Li²⁺ in a spherical cavity with a harmonic potential: hypervirial bounds

In atomic units, H = −½∇² − 3/r + ½r² acts in the 3D continuum region r < 1.5, with ψ = 0 at r = 1.5. Use moments of the density to locate E, the lowest level with ℓ = 2, and its force on the wall at r = R = 1.5, meaning −∂E/∂R at fixed potential. Levels are counted within that sector.

Bounds, including intermediate ones, are rounded outwards (lower ones down, upper ones up), and the e at which the search starts is rounded down. Gaps come from the printed numbers.

With r = 1.5x and e = 4.5E, u = r × (radial function) obeys −u″ + Qu = eu, where Q = 6/x² − 9/x + (81/16)x². Let ∫u² dx = 1 and w = u′(1)². For g(0) = 0, the commutator with g∂ + ∂g gives ⟨Dg⟩ = g(1)w, where Dg = ½g‴ + 2(e − Q)g′ − Q′g. So
  g = x: w = 2e + 9⟨1/x⟩ − (81/4)⟨x²⟩
  g = x²: w = 4e⟨x⟩ − 12⟨1/x⟩ + 27 − (243/8)⟨x³⟩
  g = x³: w = 6e⟨x²⟩ − 21 + 45⟨x⟩ − (81/2)⟨x⁴⟩
  g = x⁴: w = 8e⟨x³⟩ − 24⟨x⟩ + 63⟨x²⟩ − (405/8)⟨x⁵⟩
  g = x⁵: w = 10e⟨x⁴⟩ − 18⟨x²⟩ + 81⟨x³⟩ − (243/4)⟨x⁶⟩
  g = x⁶: w = 12e⟨x⁵⟩ + 99⟨x⁴⟩ − (567/8)⟨x⁷⟩
  g = x⁷: w = 14e⟨x⁶⟩ + 33⟨x⁴⟩ + 117⟨x⁵⟩ − 81⟨x⁸⟩
  g = x⁸: w = 16e⟨x⁷⟩ + 84⟨x⁵⟩ + 135⟨x⁶⟩ − (729/8)⟨x⁹⟩
If Dg > 0 inside and g(1) ≤ 0, the two sides have opposite signs, so no level has that e. Dg is linear in e, so checking two energies excludes all between. The windows below are placed knowing the levels, from local-energy bounds.

The term ½r² is at least 0. Removing the wall at r = 1.5 lowers every level, to the Coulomb level n = 2 + 1 = 3, so E ≥ −3²/(2·3²) = −0.5000. The search therefore starts at e = −3.

g = 3x − 7x² + 4x³ has g(1) = 0 and
  x·Dg = e(6x − 28x² + 24x³) + 111 − 273x + 180x² − (243/4)x³ + (1701/8)x⁴ − 162x⁵.
At e = −3 that is 111 − 291x + 264x² − (531/4)x³ + (1701/8)x⁴ − 162x⁵, whose coefficients of x^j(1 − x)^(5 − j) are 111, 264, 210, 93/4, 1041/8, 15/8.
At e = 8 that is 111 − 225x − 44x² + (525/4)x³ + (1701/8)x⁴ − 162x⁵, which stays above 0.77 on 0 < x < 1, coming closest near x = 0.69.
This excludes −3 ≤ e ≤ 8.

g = 3x + 2x² − 21x³ + 16x⁴ has g(1) = 0 and
  x·Dg = e(6x + 8x² − 126x³ + 128x⁴) + 3 + 495x − 1329x² + (3789/4)x³ − (243/4)x⁴ + (1701/2)x⁵ − 810x⁶.
At e = 8 that is 3 + 543x − 1265x² − (243/4)x³ + (3853/4)x⁴ + (1701/2)x⁵ − 810x⁶, which stays above 2.9 on 0 < x < 1, coming closest near x = 0.
At e = 11 that is 3 + 561x − 1241x² − (1755/4)x³ + (5389/4)x⁴ + (1701/2)x⁵ − 810x⁶, which stays above 0.14 on 0 < x < 1, coming closest near x = 0.63.
This excludes 8 ≤ e ≤ 11.

g = 2x − 15x² + 66x³ − 129x⁴ + 108x⁵ − 32x⁶ has g(1) = 0 and
  x·Dg = e(4x − 60x² + 396x³ − 1032x⁴ + 1080x⁵ − 384x⁶) + 198 − 1791x + 6066x² − (20223/2)x³ + (73629/8)x⁴ − 5841x⁵ + (52245/8)x⁶ − 6561x⁷ + 2268x⁸.
At e = 11 that is 198 − 1747x + 5406x² − (11511/2)x³ − (17187/8)x⁴ + 6039x⁵ + (18453/8)x⁶ − 6561x⁷ + 2268x⁸, which stays above 1.9 on 0 < x < 1, coming closest near x = 0.34.
At e = 15 that is 198 − 1731x + 5166x² − (8343/2)x³ − (50211/8)x⁴ + 10359x⁵ + (6165/8)x⁶ − 6561x⁷ + 2268x⁸, which stays above 0.14 on 0 < x < 1, coming closest near x = 0.64.
This excludes 11 ≤ e ≤ 15.

g = x − 17x² + 145x³ − 651x⁴ + 1512x⁵ − 1837x⁶ + 1112x⁷ − 265x⁸ has g(1) = 0 and
  x·Dg = e(2x − 68x² + 870x³ − 5208x⁴ + 15120x⁵ − 22044x⁶ + 15568x⁷ − 4240x⁸) + 213 − 3504x + 22149x² − (272997/4)x³ + (983907/8)x⁴ − (302079/2)x⁵ + (1126407/8)x⁶ − 127629x⁷ + (1041579/8)x⁸ − 90072x⁹ + (193185/8)x¹⁰.
At e = 32 that is 213 − 3440x + 19973x² − (161637/4)x³ − (349341/8)x⁴ + (665601/2)x⁵ − (4516857/8)x⁶ + 370547x⁷ − (43861/8)x⁸ − 90072x⁹ + (193185/8)x¹⁰, which stays above 0.63 on 0 < x < 1, coming closest near x = 0.75.
At e = 41 that is 213 − 3422x + 19361x² − (130317/4)x³ − (724317/8)x⁴ + (937761/2)x⁵ − (6104025/8)x⁶ + 510659x⁷ − (349141/8)x⁸ − 90072x⁹ + (193185/8)x¹⁰, which stays above 1.3 on 0 < x < 1, coming closest near x = 0.81.
This excludes 32 ≤ e ≤ 41.

Local-energy bounds show that the lowest level is the only one between e = 15 and 32, with the next Δ ≈ 45.7 higher. For each degree of g, linear programs extend chains of excluded windows inwards from those two values until the steps become small, each aimed part of the way to the known level and checked exactly. On what is left, any g with g(1) = 1 puts w between the extremes of Dg.
degree | new windows | e ≥ | e ≤ | gap/Δ | w ≥ | w ≤ | seconds
4 | 0 | 15 | 32 | 0.37 | 36 | 74 | 0.07
6 | 2 | 15 | 32 | 0.37 | 38 | 73 | 0.1
8 | 11 | 19.4 | 21.5 | 0.046 | 46.2 | 50.5 | 0.3
10 | 10 | 20.13 | 20.32 | 0.0042 | 47.69 | 48.07 | 0.3
12 | 14 | 20.227 | 20.242 | 3.3e-4 | 47.875 | 47.905 | 0.6
14 | 14 | 20.23268 | 20.23364 | 2.1e-5 | 47.8870 | 47.8891 | 0.8
The best of these give 4.49615 ≤ E ≤ 4.49637, and the force w/(2R³) = w/6.75 lies between 7.09437 and 7.09469.

The eigenfunction has e ≈ 20.23, ⟨1/x⟩ ≈ 1.732, ⟨x⟩ ≈ 0.6180 and ⟨x²⟩ ≈ 0.4032 (uncertified), so the first relation reads w ≈ 40.46 + 15.59 − 8.16 ≈ 47.9.